Bounds from concavity in the Hubbard model on a chain with pentagons and four sites per cell at n = 11/8

Spin-½ electrons move on an infinite one-dimensional lattice with sites A, B, C and D in each cell. Each cell's bonds, with the far end's cell offset in brackets, are of three types:
  α: A–C, B–D
  β: B–C, C–B(1)
  γ: A–A(1), D–D(1)
Each site has three bonds.

  H = −Σ_bonds t T_ij + Σ_sites U d_i,

with T_ij = Σ_σ (c†_iσ c_jσ + h.c.), n_i = n_i↑ + n_i↓ and d_i = n_i↑ n_i↓. Here t = 1 and U = 6. There are n = 11/8 electrons per site, or 11/2 per cell, and e is the ground-state energy per site. What do energy bounds at other values of U prove about w = ⟨∂H/∂U⟩ per site, in any ground state at U = 6?

Bounds on e and w are rounded outwards (lower ones down, upper ones up). Gaps come from the printed numbers.

Here w = 0.5⟨d_i on A and D⟩ + 0.5⟨d_i on B and C⟩, averaged over equivalent terms. The ground state at U = 6 is a trial state at any other U, so e(U) ≤ e(6) + (U − 6)w. A lower bound at a larger U therefore limits w from below, and one at a smaller U from above.

Lower bounds come from Anderson's argument. In a symmetry-averaged state equivalent terms have equal means, so one cell of H − μ Σ n_i has the same mean as any cluster operator h with the same total coefficient for each type of term. That mean is at least the lowest level of h over all particle numbers. The equivalent sites are A ~ D and B ~ C. The coefficients are optimized on the sites A0 C0 A1 B1, and then on A0 B0 C0 D0 A1 B1 C1 D1, there with T_ij and S_i·S_j allowed on further pairs (S_i the spin at i), in 6 s a point. Sites are named by position, so B1 is site B of cell 1. Upper bounds are from matrix-product states of bond dimension up to 56. The gap between the two is given relative to the energy that the upper bound gains over uncorrelated sites, filled at random so as to minimize just the on-site terms.

At U = 6, with sites numbered from 1 as listed, the coefficients on four sites, at μ = 6.33, round to
  h = −2 T_12 − 2 T_24 − 2 T_13 + 8.36 d_1 + 3.64 d_3 + 8.36 d_2 + 3.64 d_4 − 8.82 n_1 − 3.84 n_3 − 8.82 n_2 − 3.84 n_4.
With 0, 1, 2, … electrons the lowest levels are about 0.00, −11.35, −20.64, −25.73, −30.29, −31.213, −31.219, −29.49, −26.64. The proved minimum gives e ≥ [−31.2187 + 6.33 × 5.5]/4 ≥ 0.899.

At U = 12, the coefficients on four sites, at μ = 11.68, round to
  h = −2 T_12 − 2 T_24 − 2 T_13 + 16.27 d_1 + 7.73 d_3 + 16.27 d_2 + 7.73 d_4 − 15.89 n_1 − 7.47 n_3 − 15.88 n_2 − 7.48 n_4.
The levels are about 0.00, −18.26, −33.62, −41.85, −49.73, −51.054, −51.051, −49.03, −45.44. The proved minimum gives e ≥ [−51.0544 + 11.68 × 5.5]/4 ≥ 3.296.

The table's other lower bounds, including all those on 8 sites, come from separate certificates that are not shown. Unless stated otherwise, what follows uses the better lower bound in each row.
U | lower bound, 4 sites | lower bound, 8 sites | upper bound | uncorrelated sites | gap
0 | −1.715 | −1.488 | – | – | –
1.5 | −1.026 | −0.790 | – | – | –
3 | −0.365 | −0.130 | 0.024 | 1.125 | 14%
4.5 | 0.275 | 0.501 | – | – | –
6 | 0.899 | 1.114 | 1.270 | 2.250 | 16%
9 | 2.113 | 2.307 | – | – | –
12 | 3.296 | 3.473 | 3.627 | 4.500 | 18%
18 | 5.617 | 5.769 | – | – | –
24 | 7.908 | 8.044 | – | – | –

The chords from U = 6 are:
  to 0: w ≤ (1.270 + 1.488)/6 ≤ 0.460
  to 1.5: w ≤ (1.270 + 0.790)/4.5 ≤ 0.458
  to 3: w ≤ (1.270 + 0.130)/3 ≤ 0.467
  to 4.5: w ≤ (1.270 − 0.501)/1.5 ≤ 0.513
  to 9: w ≥ (2.307 − 1.270)/3 ≥ 0.345
  to 12: w ≥ (3.473 − 1.270)/6 ≥ 0.367
  to 18: w ≥ (5.769 − 1.270)/12 ≥ 0.374
  to 24: w ≥ (8.044 − 1.270)/18 ≥ 0.376
So 0.376 ≤ w ≤ 0.458, from U = 24 and 1.5. The trial state has 0.404 (uncertified). With four sites the range is 0.368 to 0.498. The short chord to 9 is not the best, and over so small a step the gap 0.156 amounts to 0.052 in w.

At U = 3 the best chords go to 12 and 0: w ≥ (3.473 − 0.024)/9 ≥ 0.383 and w ≤ (0.024 + 1.488)/3 ≤ 0.504, against 0.429 in the trial state.
At U = 12 the best chords go to 24 and 4.5: w ≥ (8.044 − 3.627)/12 ≥ 0.368 and w ≤ (3.627 − 0.501)/7.5 ≤ 0.417, against 0.385 in the trial state.
These two ranges overlap, so they do not prove that w changes at all. Concavity also fills in the table: e(7.5) is at least the average of 1.114 and 2.307, so at least 1.710, and at most 1.270 + 1.5 × (0.458) ≤ 1.957.